21 + 2 unequal charges on the sphere S³ with the Yukawa repulsion exp(−2r)/r

23 classical particles lie on the unit sphere in ℝ⁴: 21 of kind A with charge q = 1 and 2 of kind B with charge q = 2. A pair at chord distance r has the energy qq′ times exp(−2r)/r. Enclose the lowest total energy E₀.

Bounds are rounded outwards (lower ones down, upper ones up). Unless stated otherwise, gaps come from the printed bounds, and shares of the gap are rounded so that they add up.

Write exp(−2r)/r as f(t), with t = x·y = 1 − r²/2. The zonal polynomials of S³ are P₁ = t, P₂ = (4t² − 1)/3, P₃ = 2t³ − t, P₄ = (16t⁴ − 12t² + 1)/5, … By the addition theorem, Σ_ij z_i z_j P_k(t_ij) ≥ 0 for any weights z.

First take z = q. Then any h = Σ c_k P_k ≤ f with c₁, c₂, … ≥ 0 gives E₀ ≥ [625c₀ − 29h(1)]/2, as Σq = 25 and Σq² = 29. That is the Delsarte–Yudin problem for M = 625/29 ≈ 21.552 equal particles. If their low multipoles vanished, a particle's partners would have Σ t^j = M⟨t^j⟩ − 1, with the uniform average ⟨t^j⟩, that is −1, 4.3879, −1, 1.694, −1, 0.6837, … The best h of degree m touches f at the nodes t of their Gauss or Radau rule, with weights w, and proves 14.5 Σ w f. The table uses the unrounded t and w.
m | t (w) | f(t) | lower bound
1 | −0.049 (20.55) | 0.03813 | 11.36
2 | −1 (3.89), 0.173 (16.66) | 0.009158, 0.05942 | 14.87
3 | −0.552 (9.34), 0.371 (11.21) | 0.01674, 0.09456 | 17.63
4 | −1 (1.15), −0.390 (9.97), 0.428 (9.43) | 0.009158, 0.02138, 0.1100 | 18.289
5 | −0.892 (1.95), −0.340 (9.51), 0.437 (9.09) | 0.01051, 0.02313, 0.1129 | 18.363

A single h touches f at the same t for all pairs, whatever their charges. Instead give pairs of the kinds a and b their own h_ab = c_ab + Σ G_k[a, b] P_k ≤ f. If the matrices G_k are positive semidefinite, each multipole term T_k = ½ Σ_ij q_i q_j G_k[a_i, a_j] P_k(t_ij) is nonnegative, and E is a constant plus Σ_pairs qq′(f − h_ab) + Σ T_k. A certificate of degree 4, checked in interval arithmetic, is
h_AA = 0.08292 + 0.1651 P₁ + 0.1528 P₂ + 0.0949 P₃ + 0.0333 P₄
h_AB = 0.07811 + 0.1459 P₁ + 0.1244 P₂ + 0.0664 P₃ + 0.0186 P₄
h_BB = 0.07293 + 0.129 P₁ + 0.1013 P₂ + 0.0465 P₃ + 0.0104 P₄
The G_k pass an exact positivity test, with determinants 1.1×10⁻⁵, 3.3×10⁻⁶, 3.9×10⁻⁶, 3.6×10⁻⁷. The constant is qq′c_ab for each pair, less ½q² Σ_k G_k[a, a] for each particle:
E₀ ≥ 210 × 0.08292 + 84 × 0.07811 + 4 × 0.07293 − 10.5 × 0.4461 − 4 × 0.2872 = 18.43331.

Semidefinite programs give the best certificates. The middle columns are the dual optimum's nearest shell with at least 0.05 partners, as t (partners), and are uncertified.
degree | A around A | A around B | B around B | lower bound | seconds
1 | −0.036 (20) | −0.076 (21) | −0.117 (1) | 11.37 | 0.05
2 | 0.192 (16.21) | 0.13 (16.89) | 0.063 (1) | 14.90 | 0.07
4 | 0.467 (8.69) | 0.333 (11.56) | 0.198 (0.16) | 18.441 | 0.1
5 | 0.484 (8.16) | 0.359 (9.84) | 0.213 (1) | 18.597 | 0.2
6 | 0.484 (8.16) | 0.359 (9.84) | 0.213 (1) | 18.597 | 0.2
10 | 0.486 (8.06) | 0.357 (9.86) | 0.215 (1) | 18.606 | 0.3
18 | 0.486 (8.05) | 0.357 (9.86) | 0.215 (1) | 18.607 | 0.6

The best of 800 numerical descents has its nearest pairs in these ranges (up to four in a row).
pairs | t (partners) | energy of all such pairs
A around A | 0.58 to 0.29 (8.1), 0.19 (0.19), 0.12 (0.19), −0.04 to −0.98 (11.52) | 14.0821
A around B | 0.42 to 0.29 (9), 0.15 (1), −0.36 to −0.47 (8), −0.55 to −0.6 (2) | 4.3182
B around B | 0.32 (1) | 0.3293
So 18.607 ≤ E₀ ≤ 18.730. Relative to the correlation energy (the 18.29 saved over random positions), the gap is 2.0% with a single h of degree 5, and with matrices 40% at degree 1, 21% at 2, 1.6% at 4, 0.73% at 5, 0.73% at 6, 0.68% at 10 and 0.67% at 18.

From unrounded values, the last gap comes from f − h on AA pairs (46%), T₅ (18%), f − h on AB pairs (10%), T₈ (6%) and other terms, each no larger (20% in all). In the degree-18 certificate, the top eigenvectors of G₁, G₂, …, times the charges, weight a B 1.73, 1.55, 1.3, 0.9, 0.25 times as much as an A, against the charge ratio 2.